Chiral Rabi model with a cross-Kerr term: fifth level of a sector

A doublet (σz = ±1, σ₊ = σ₋† = |↑⟩⟨↓|) couples to untruncated oscillators a and b. In units of a's quantum,
H = a†a + b†b + 0.1σz + 0.25a†a b†b + 0.8(aσ₊ + a†σ₋) + 0.8(b†σ₊ + bσ₋).
Enclose the fifth-lowest eigenvalue E among the states that H connects to |0,0,↓⟩ (no quanta in a, none in b).

Bounds are rounded outwards (lower ones down, upper ones up). Gaps come from the printed numbers.

aσ₊ annihilates |0,0,↓⟩, and b†σ₊ and a†σ₋ alternately generate |0,0,↓⟩, |0,1,↑⟩, |1,1,↓⟩, |1,2,↑⟩, |2,2,↓⟩, …. In this chain d(n) = ⟨n|H|n⟩ and β(n) = ⟨n−1|H|n⟩², counting sites from 0.
|j,j,↓⟩: d(2j) = j + j − 0.1 + 0.25j² = 0.25j² + 2j − 0.1, β(2j) = 0.64j.
|j,j+1,↑⟩: d(2j+1) = j + (j+1) + 0.1 + 0.25j(j+1) = 0.25j² + 2.25j + 1.1, β(2j+1) = 0.64(j+1).
Thus d = −0.1, 1.1, 2.15, 3.6, 4.9, 6.6, 8.15, 10.1, … and β = 0, 0.64, 0.64, 1.28, 1.28, 1.92, 1.92, 2.56, ….

For any weight q > 0, a link can lower the energy by at most qψ(n)² + (β/q)ψ(n−1)², by a completed square. So H ≥ diag R, with R(n) = d(n) − q(n) − β(n+1)/q(n+1) and q(0) = 0. For the tail, q(2j) = 0.8j and q(2j+1) = 0.8(j+1) give
R(2j) = 0.25j² + 2j − 0.1 − 0.8j − 0.8 = 0.25j² + 1.2j − 0.9,
R(2j+1) = 0.25j² + 2.25j + 1.1 − 0.8(j+1) − 0.8 = 0.25j² + 1.45j − 0.5.
Beyond site 9, R(n) ≥ R(10) = 11.35 ≥ x = 4.842, so there the pivots of H − x, eliminated inwards by p(n) = d(n) − x − β(n+1)/p(n+1), are at least q(n). From q(10) = 4, rounding down:
p(9): 9.258 − 3.2/4 → 8.458
p(8): 7.058 − 3.2/8.458 → 6.679
p(7): 5.258 − 2.56/6.679 → 4.874
p(6): 3.308 − 2.56/4.874 → 2.782
p(5): 1.758 − 1.92/2.782 → 1.067
p(4): 0.058 − 1.92/1.067 → −1.742
p(3): −1.242 + 1.28/1.742 → −0.508
p(2): −2.692 + 1.28/0.508 → −0.173
p(1): −3.742 + 0.64/0.173 → −0.043
p(0): −4.942 + 0.64/0.043 → 9.941
With four negative pivots, Sylvester's law of inertia allows at most four levels below x, so E ≥ 4.842.

Cutting the chain after site 9 can only raise each level (Ritz). At x = 4.844, rounding up:
p(9): 9.256 → 9.256
p(8): 7.056 − 3.2/9.256 → 6.711
p(7): 5.256 − 2.56/6.711 → 4.875
p(6): 3.306 − 2.56/4.875 → 2.781
p(5): 1.756 − 1.92/2.781 → 1.066
p(4): 0.056 − 1.92/1.066 → −1.745
p(3): −1.244 + 1.28/1.745 → −0.51
p(2): −2.694 + 1.28/0.51 → −0.184
p(1): −3.744 + 0.64/0.184 → −0.265
p(0): −4.944 + 0.64/0.265 → −2.528
Five are negative, so E < 4.844.

Likewise, with more digits and enough sites to converge, for levels 1 to 6:
level | uncoupled | lower | upper
1 | −0.1 | −0.5600 | −0.5599
2 | 1.1 | 0.8788 | 0.8789
3 | 2.15 | 2.0084 | 2.0085
4 | 3.6 | 3.3919 | 3.3920
5 | 4.9 | 4.8430 | 4.8431
6 | 6.6 | 6.4200 | 6.4201
Levels 2 and 3 stay at least 1.12 apart.

Levels 4 to 6 have the mean spacing D ≈ 1.51. Each row is a separate certificate, whose pivots keep more digits than the worked ones.
last site kept | lower (pivots) | upper (chain cut there) | gap/D | time
4 | 3.40 (tail) | 5.67 | 1.5 | 3 ms
5 | 4.80 | 5.03 | 0.15 | 4 ms
6 | 4.821 | 4.875 | 0.036 | 3 ms
8 | 4.84289 | 4.84324 | 2.3e-4 | 4 ms
9 | 4.843084 | 4.843099 | 9.9e-6 | 3 ms
11 | 4.8430937617 | 4.8430937695 | 5.2e-9 | 3 ms
(tail): set by the least R further out.

The uncertified eigenvector's largest weights are 39% on |1,2,↑⟩, 28% on |2,3,↑⟩ and 17% on |2,2,↓⟩, with ⟨a†a⟩ ≈ 1.60, ⟨b†b⟩ ≈ 2.28 and ⟨σz⟩ ≈ 0.369.